A donor with three different masses

The masses along x, y and z are 1, 5/3 and 4. In effective atomic units H = ½p_x² + 0.3p_y² + 0.125p_z² − 1/r. Enclose E, the second level with odd parity under x → −x, even parity under y → −y and odd parity under z → −z, in the 3D continuum.

Bounds are rounded outwards (lower ones down, upper ones up), and each ε up to which W ≥ 0 is proved is rounded down. Gaps and percentages come from the printed numbers.

Lowering every inverse mass to 0.25 leaves a Coulomb level with n = 4, so E ≥ −1/(2·0.25·4²) ≥ −0.12500.

To prove E ≥ ε, show that H − ε has at most one negative eigenvalue. For a share t of the kinetic energy, write H − ε = [t(p² + λ²)/2 − 1/r] + W. The bracket is diagonal in the Sturmians, which are Coulomb functions with the common exponent λ and ⟨1/r⟩ = 1. Its entries are tλn − 1, with n = radial nodes + ℓ + 1, so only the first few are negative. W is a sum of squares ‖Xψ‖². Projecting each Xψ on a few Sturmians can only lower it, and leaves a finite matrix (Bazley–Fox).

Take t = 0.25, λ = 0.75 and ε = −0.07032, so that W = 0.375p_x² + 0.175p_y² + 0.0000075. Drop the last term, which is positive. Let c₁ to c₈ be ψ's coefficients on (nℓ, abs(m)) = (3d, 1), (4d, 1), (5d, 1), (5g, 3), (5g, 1), (6d, 1), (6g, 3), (6g, 1). The bracket is nonnegative on all others, and on these it gives
  −0.4375c₁² − 0.25c₂² − 0.0625c₃² − 0.0625c₄² − 0.0625c₅² + 0.125c₆² + 0.125c₇² + 0.125c₈².
Projected on n ≤ 5, the term in p_x² adds
  0.3563(c₁ + (17√6/114)c₂ − 0.1149c₃ − (25√2/76)c₄ + 0.5275c₅ − (2√14/133)c₆ − (5√5/76)c₇ + 0.1668c₈)²
  + 0.3775(c₂ + (9√14/119)c₃ + (√3/102)c₄ − (√21/238)c₅ − (4√21/119)c₆ − (5√30/68)c₇ + 0.4567c₈)²
  + 0.2553(c₃ + (√42/108)c₄ − (√6/36)c₅ + (√6/4)c₆ + (√105/54)c₇ − (√15/18)c₈)²
  + 0.1563(c₄ + (√10/10)c₇)²
  + 0.1563(c₅ + (√10/10)c₈)²
  + 0.1406(c₆)²
  + 0.1406(c₇)²
  + 0.1406(c₈)².
The term in p_y² adds
  0.05469(c₁ + (2√6/15)c₂ − (√21/21)c₃ + √2 c₄ + (√14/7)c₅ − (√14/35)c₆ + (√5/5)c₇ + (√35/35)c₈)²
  + 0.05250(c₂ − (√21/14)c₆ + (√30/4)c₇ + (√210/28)c₈)².
The sum has the diagonal −0.0265, 0.233, 0.230, 0.281, 0.210, 0.378, 0.469, 0.397. Eliminating c₈ down to c₁ gives the pivots 0.397, 0.463, 0.363, 0.191, 0.246, 0.166, 0.0085, −1.08. With only one negative pivot, E ≥ −0.07032.

Now every square is projected on n ≤ N + 1 and ℓ ≤ max ℓ + 1. The upper bound is Rayleigh–Ritz's on n ≤ N, with its own λ, and both are checked in interval arithmetic.
N | max ℓ | functions | λ | t | lower | upper | gap/binding | seconds, given λ
4 | 3 | 2 | 0.75 | 0.24 | −0.070 | −0.0502 | 0.34 | 0.06
5 | 4 | 5 | 0.7 | 0.24 | −0.0649 | −0.0526 | 0.21 | 0.04
7 | 6 | 14 | 0.7 | 0.24 | −0.05988 | −0.0577 | 0.037 | 0.05
9 | 8 | 30 | 0.7 | 0.24 | −0.05911 | −0.05877 | 0.0058 | 0.05
12 | 11 | 70 | 0.8 | 0.18 | −0.0589660 | −0.058944 | 3.7e-4 | 0.08
16 | 12 | 154 | 1 | 0.11 | −0.0589575 | −0.05895549 | 3.4e-5 | 0.1
22 | 14 | 336 | 1 | 0.11 | −0.058956482 | −0.058956337 | 2.5e-6 | 0.4
30 | 17 | 672 | 1.2 | 0.081 | −0.058956421 | −0.058956407 | 2.4e-7 | 1
The binding energy obeys 0.058956407 ≤ −E ≤ 0.058956421, and relative gaps use its lower end. The earlier lower bounds fall short of the best upper one by 112% (heaviest mass) and 19% (the worked projection).

At N = 16 and ε = −0.0589575, W = 0.445p_x² + 0.245p_y² + 0.07p_z² + 0.0039575. Without the term in p_x², the bound is −0.152; without p_y², the bound is −0.074; without p_z², the bound is −0.080.

Keeping only the lowest angular momenta, at N = 16 and the same λ, with t searched afresh:
max ℓ | its weight in ψ at N = 30 (uncertified) | lower | upper
2 | 0.86209 | −0.073 | −0.0502
4 | 0.11560 | −0.0625 | −0.0569
6 | 0.01929 | −0.05939 | −0.05859
8 | 0.00267 | −0.059004 | −0.058904
10 | 3.1e-4 | −0.0589618 | −0.0589498

At N = 16 and λ = 1, a small t leaves more Sturmians with tλn < 1, and a large t makes W ≥ 0 fail sooner:
t | 1/(tλ) | W ≥ 0 is proved up to ε = | lower
0.01 | 100 | −0.00500 | none found
0.03 | 33.3 | −0.01500 | none found
0.06 | 16.7 | −0.03000 | −0.0589584
0.11 | 9.09 | −0.05500 | −0.0589575
0.17 | 5.88 | −0.08500 | −0.0851

The best Ritz function's moments (uncertified) are ⟨1/r⟩ ≈ 0.118, ⟨x²⟩ ≈ 69.2, ⟨y²⟩ ≈ 18.3, ⟨z²⟩ ≈ 48.2, ⟨p_x²⟩ ≈ 0.0568, ⟨p_y²⟩ ≈ 0.0269 and ⟨p_z²⟩ ≈ 0.180.

Other levels, bounded the same way:
sector | level | lower | upper | level − E ≥ | ≤
even in x, even in y, even in z | 1 | −0.899439 | −0.899342 | −0.840483 | −0.840385
even in x, even in y, odd in z | 1 | −0.299222 | −0.299217 | −0.240266 | −0.240260
even in x, odd in y, even in z | 1 | −0.216464 | −0.216462 | −0.157508 | −0.157505
odd in x, even in y, odd in z | 1 | −0.099885 | −0.099883 | −0.040929 | −0.040926

Varying the mass along z:
mass along z | binding at least | at most
1.2 | 0.036286 | 0.036287
2.8 | 0.051328 | 0.051330
4 | 0.058956 | 0.058957
5.6 | 0.066845 | 0.066848